A donor with mass ratio 20: a lower bound from the local energy, built term by term

An electron moves at distance r from a charge 1 fixed at the origin, and at distance ρ from the z axis. Its mass is 20 along z and 1 across, so throughout, the z terms of ∇² and of products of gradients are divided by 20. E is the ground-state energy. In the crystal's effective atomic units
  H = −∇²/2 + V, with V = −1/r.
A large variational calculation gives E ≈ −1.05114 (computed), and the continuum starts at 0. The task is to prove a lower bound without a basis set.

The configurations are 0 ≤ ρ ≤ r. The lowest state is unique and has no nodes, so it is a function of r and ρ. With Δ = ∇²,
  |∇r|² = 1/20 + 19ρ²/(20r²), |∇ρ|² = 1, ∇r·∇ρ = ρ/r, Δr = 2/r − 19ρ²/(20r³), Δρ = 1/ρ.

The local energy of φ = exp(−S) is
  W = Hφ/φ = V + ΔS/2 − |∇S|²/2.
For any state ψ of this form, integration by parts gives ⟨ψ|H − W|ψ⟩ = ∫|∇ψ − ψ∇φ/φ|²/2 ≥ 0, so E ≥ inf W (Barta's inequality). Here S must be finite inside the region. It may have cusps, but no kink across a surface, which would add a delta function to W. W is concave in the coefficients of S, so optimizing them is a convex problem with one constraint for each configuration, and only a few constraints are active. Adding a multiple of f to S changes W at the rate Δf/2 − ∇S·∇f. It can raise the best bound by at most its coefficient times the sum of these rates, weighted by the active constraints' Lagrange multipliers. Limits are for ε → 0⁺. Where W diverges, the constraint is that its leading coefficient is not negative, and the rates are those of that coefficient. The rates use the printed coefficients. Multipliers and optimized values are only computed. The multipliers add up to 1, apart from those where W diverges, and negligible ones are left out. “Proved” means that W ≥ the bound, with its denominators cleared, was verified rigorously for all configurations by Bernstein subdivision. Proved bounds are rounded down, and the gaps and their percentages come from the bounds and E as printed.

Start with S = αr, for which
  W = (α − 1)/r − 19αρ²/(40r³) − α²/40 − 19α²ρ²/(40r²).
With α = 1.91, E ≥ −1.83 is proved, which leaves a gap of 0.78 to the computed E.
At the optimum, the active constraints are:
  (1) r = 0.2, ρ = 0.2 (perpendicular to the axis): W = −α²/2 + 21α/8 − 5, multiplier 0.73
  (2) r = 1/ε, ρ = 1/ε (far away, perpendicular to the axis): W → −α²/2, multiplier 0.27
Constraint (1) lies on r = ρ, where
  W = (21α − 40)/(40ρ) − α²/2.

Each new term comes from a scan of simple ones, with constants sized from the variational wave function. Every candidate in turn is added, with all the coefficients roughly optimized, and one is picked by how much of the gap it closes, with a penalty for a long Δf. The other candidates shown are sampled afterwards, favouring those that gain, but leaving out any that beat it or nearly tie. Pairs of the candidates shown are tried too, though some may be skipped. A pair is kept only if it looks clearly better than those tried that include the term picked and have no tiny coefficient. The search also tries dropping a term that it added earlier, or changing any constant in it. These tries are reported only when they are adopted.

Round 1. About 60 candidates are tried for a term βf, including these:
  f = ρ⁶/r⁵, Δf = 36ρ⁴/r⁵ − 137ρ⁶/(2r⁷) + 133ρ⁸/(4r⁹).
  f = ρ²/(0.3 + r), Δf = 4/(0.3 + r) − 6ρ²/(r(0.3 + r)²) + 19ρ⁴/(20r³(0.3 + r)²) + 19ρ⁴/(10r²(0.3 + r)³) + ρ²/(10(0.3 + r)³).
  f = ρ²/(0.3 + r²), Δf = 4/(0.3 + r²) − 121ρ²/(10(0.3 + r²)²) + 2r²ρ²/(5(0.3 + r²)³) + 38ρ⁴/(5(0.3 + r²)³).
  f = ρ³/r², Δf = 9ρ/r² − 157ρ³/(10r⁴) + 38ρ⁵/(5r⁶).
With all the coefficients optimized again:
  f | rates at (1), (2) | weighted sum | best β | bound
  ρ⁶/r⁵ | −0.035, −1.9 | −0.54 | −0.46 | −1.57
  ρ²/(0.3 + r) | 1.1, −1.9 | 0.29 | no gain (meaning under about 1% of what is left to gain)
  ρ²/(0.3 + r²) | 2.0, 0 | 1.5 | no gain
  ρ³/r² | 0.34, −1.9 | −0.26 | −0.98 | −1.56
Keep ρ³/r², so that S = αr + βρ³/r².
With β = −0.98 and α = 2.75, E ≥ −1.57 is proved, which leaves a gap of 0.52.
At the optimum, the active constraints are:
  (1) r = 0.6, ρ = 0.6 (perpendicular to the axis): W = −α²/2 − αβ − β²/2 + 7α/8 + 3β/4 − 5/3, multiplier 1
  (2) r = ε, ρ = ε (at the origin, perpendicular to the axis): εW → 21α/40 + 9β/20 − 1, multiplier 1
  (3) r = 1.6ε, ρ = ε (at the origin, at 39° to the axis): the coefficient of 1/ε in W, multiplier 0.71

Round 2. About 60 candidates are tried for a term γf, including these:
  f = ρ², Δf = 4. It makes ε²W → −2γ² at r = 1/ε, ρ = 1/ε, so γ = 0.
  f = ρ⁶/r⁵.
  f = r²ρ²/(1 + r²), Δf = 4r²/(1 + r²) + 121ρ²/(10(1 + r²)) − 25r²ρ²/(2(1 + r²)²) − 38ρ⁴/(5(1 + r²)²) + 2r⁴ρ²/(5(1 + r²)³) + 38r²ρ⁴/(5(1 + r²)³). It makes ε²W → −2γ² at r = 1/ε, ρ = 1/ε, so γ = 0.
  f = ρ²/(r(0.3 + r)), Δf = 4/(r(0.3 + r)) − 59ρ²/(10r³(0.3 + r)) + 57ρ⁴/(20r⁵(0.3 + r)) − 59ρ²/(10r²(0.3 + r)²) + 57ρ⁴/(20r⁴(0.3 + r)²) + ρ²/(10r(0.3 + r)³) + 19ρ⁴/(10r³(0.3 + r)³).
With all the coefficients optimized again:
  f | rates at (1), (2), (3) | weighted sum | best γ | bound
  ρ⁶/r⁵ | −1.15, 0.375, 0.683 | −0.29 | −0.22 | −1.52
  ρ²/(r(0.3 + r)) | −0.84, 1.6, 2.2 | 2.3 | 0.048 | −1.55
Keep ρ⁶/r⁵, so that S = αr + βρ³/r² + γρ⁶/r⁵.
With γ = −0.2, β = −0.7 and α = 2.65, E ≥ −1.54 is proved, which leaves a gap of 0.49.
At the optimum, the active constraints are:
  (1) r = 0.6, ρ = 0.6 (perpendicular to the axis): multiplier 1
  (2) r = 1.36ε, ρ = ε (at the origin, at 47° to the axis): the coefficient of 1/ε in W, multiplier 0.92
  (3) r = ε, ρ = ε (at the origin, perpendicular to the axis): εW → 21α/40 + 9β/20 + 3γ/8 − 1, multiplier 0.72

Round 3. About 60 candidates are tried for a term δf, including these:
  f = ρ⁴/(r³(0.3 + r)), Δf = 16ρ²/(r³(0.3 + r)) − 147ρ⁴/(5r⁵(0.3 + r)) + 57ρ⁶/(4r⁷(0.3 + r)) − 97ρ⁴/(10r⁴(0.3 + r)²) + 133ρ⁶/(20r⁶(0.3 + r)²) + ρ⁴/(10r³(0.3 + r)³) + 19ρ⁶/(10r⁵(0.3 + r)³).
  f = ρ²/(0.3 + ρ), Δf = 4/(0.3 + ρ) − 5ρ/(0.3 + ρ)² + 2ρ²/(0.3 + ρ)³.
  f = ρ, Δf = 1/ρ. It makes εW → δ/2 at r = 0.2 + ε, ρ = ε, so δ ≥ 0.
  f = ρ²/(r(0.3 + r)).
  f = ρ³/(2 + r), Δf = 9ρ/(2 + r) − 8ρ³/(r(2 + r)²) + 19ρ⁵/(20r³(2 + r)²) + 19ρ⁵/(10r²(2 + r)³) + ρ³/(10(2 + r)³). It makes ε²W → −2δ² at r = 1/ε, ρ = 1/ε, so δ = 0.
  f = r²ρ²/(1 + r²). It makes ε²W → −2δ² at r = 1/ε, ρ = 1/ε, so δ = 0.
With all the coefficients optimized again:
  f | rates at (1), (2), (3) | weighted sum | best δ | bound
  ρ⁴/(r³(0.3 + r)) | −0.92, 2.8, 1.4 | 2.7 | 0.076 | −1.46
  ρ²/(0.3 + ρ) | −0.69, 0, 0 | −0.69 | −0.19 | −1.49
  ρ | −0.92, 0.5, 0.5 | −0.1 | no gain
  ρ²/(r(0.3 + r)) | −0.83, 2.0, 1.6 | 2.2 | 0.049 | −1.50
Keep ρ⁴/(r³(0.3 + r)), so that S = αr + βρ³/r² + γρ⁶/r⁵ + δρ⁴/(r³(0.3 + r)).
With δ = 0.08, γ = −0.4, β = −1.2 and α = 3.31, E ≥ −1.49 is proved, which leaves a gap of 0.44.
At the optimum, the active constraints are:
  (1) r = 0.38, ρ = 0.38 (perpendicular to the axis): multiplier 0.87
  (2) r = 0.105, ρ = 0.076 (at 46° to the axis): multiplier 0.07
  (3) r = 1/ε, ρ = 1/ε (far away, perpendicular to the axis): W → −α²/2 − αβ − αγ − β²/2 − βγ − γ²/2, multiplier 0.06

Round 4. About 60 candidates are tried for a term ηf, including these:
  f = ln(0.3 + ρ), Δf = 1/(ρ(0.3 + ρ)) − 1/(0.3 + ρ)². It makes εW → 5η/3 at r = 0.2 + ε, ρ = ε, so η ≥ 0.
  f = ρ²/(r(0.3 + r)).
  f = ρ²/(0.3 + ρ).
  f = ρ²/(r(2 + r)), Δf = 4/(r(2 + r)) − 59ρ²/(10r³(2 + r)) + 57ρ⁴/(20r⁵(2 + r)) − 59ρ²/(10r²(2 + r)²) + 57ρ⁴/(20r⁴(2 + r)²) + ρ²/(10r(2 + r)³) + 19ρ⁴/(10r³(2 + r)³).
  f = rρ²/(0.3 + r²), Δf = 4r/(0.3 + r²) + 6ρ²/(r(0.3 + r²)) − 19ρ⁴/(20r³(0.3 + r²)) − 123rρ²/(10(0.3 + r²)²) − 19ρ⁴/(5r(0.3 + r²)²) + 2r³ρ²/(5(0.3 + r²)³) + 38rρ⁴/(5(0.3 + r²)³).
  f = ρ⁴/r², Δf = 16ρ²/r² − 197ρ⁴/(10r⁴) + 38ρ⁶/(5r⁶). It makes ε²W → −2η² at r = 1/ε, ρ = 1/ε, so η = 0.
With all the coefficients optimized again:
  f | rates at (1), (2), (3) | weighted sum | best η | bound
  ln(0.3 + ρ) | −1.7, 11, 0 | −0.71 | no gain
  ρ²/(r(0.3 + r)) | −1.4, 11, 0 | −0.45 | −0.27 | −1.35
  ρ²/(0.3 + ρ) | −0.073, 3.7, −1.7 | 0.093 | 0.96 | −1.40
  ρ²/(r(2 + r)) | −0.34, 3.1, 0 | −0.079 | no gain
  rρ²/(0.3 + r²) | 0.65, 1.0, −1.7 | 0.53 | 0.064 | −1.44
Keep ρ²/(r(0.3 + r)), so that S = αr + βρ³/r² + γρ⁶/r⁵ + δρ⁴/(r³(0.3 + r)) + ηρ²/(r(0.3 + r)).
With η = −0.27, δ = 0.32, γ = −0.7, β = −1.1 and α = 3.44, E ≥ −1.36 is proved, which leaves a gap of 0.31.
The search went further, but those steps are left out, as each gained little or was not proved.

In all, S = 3.44r − 1.1ρ³/r² − 0.7ρ⁶/r⁵ + 0.32ρ⁴/(r³(0.3 + r)) − 0.27ρ²/(r(0.3 + r))
gives E ≥ −1.36. The gap is 40% of the first one, and 29% of the binding energy. Optimized, all the terms give −1.35, and leaving out one that was added earlier would give:
  without ρ³/r²: −1.47
  without ρ⁶/r⁵: −1.55
  without ρ⁴/(r³(0.3 + r)): −1.50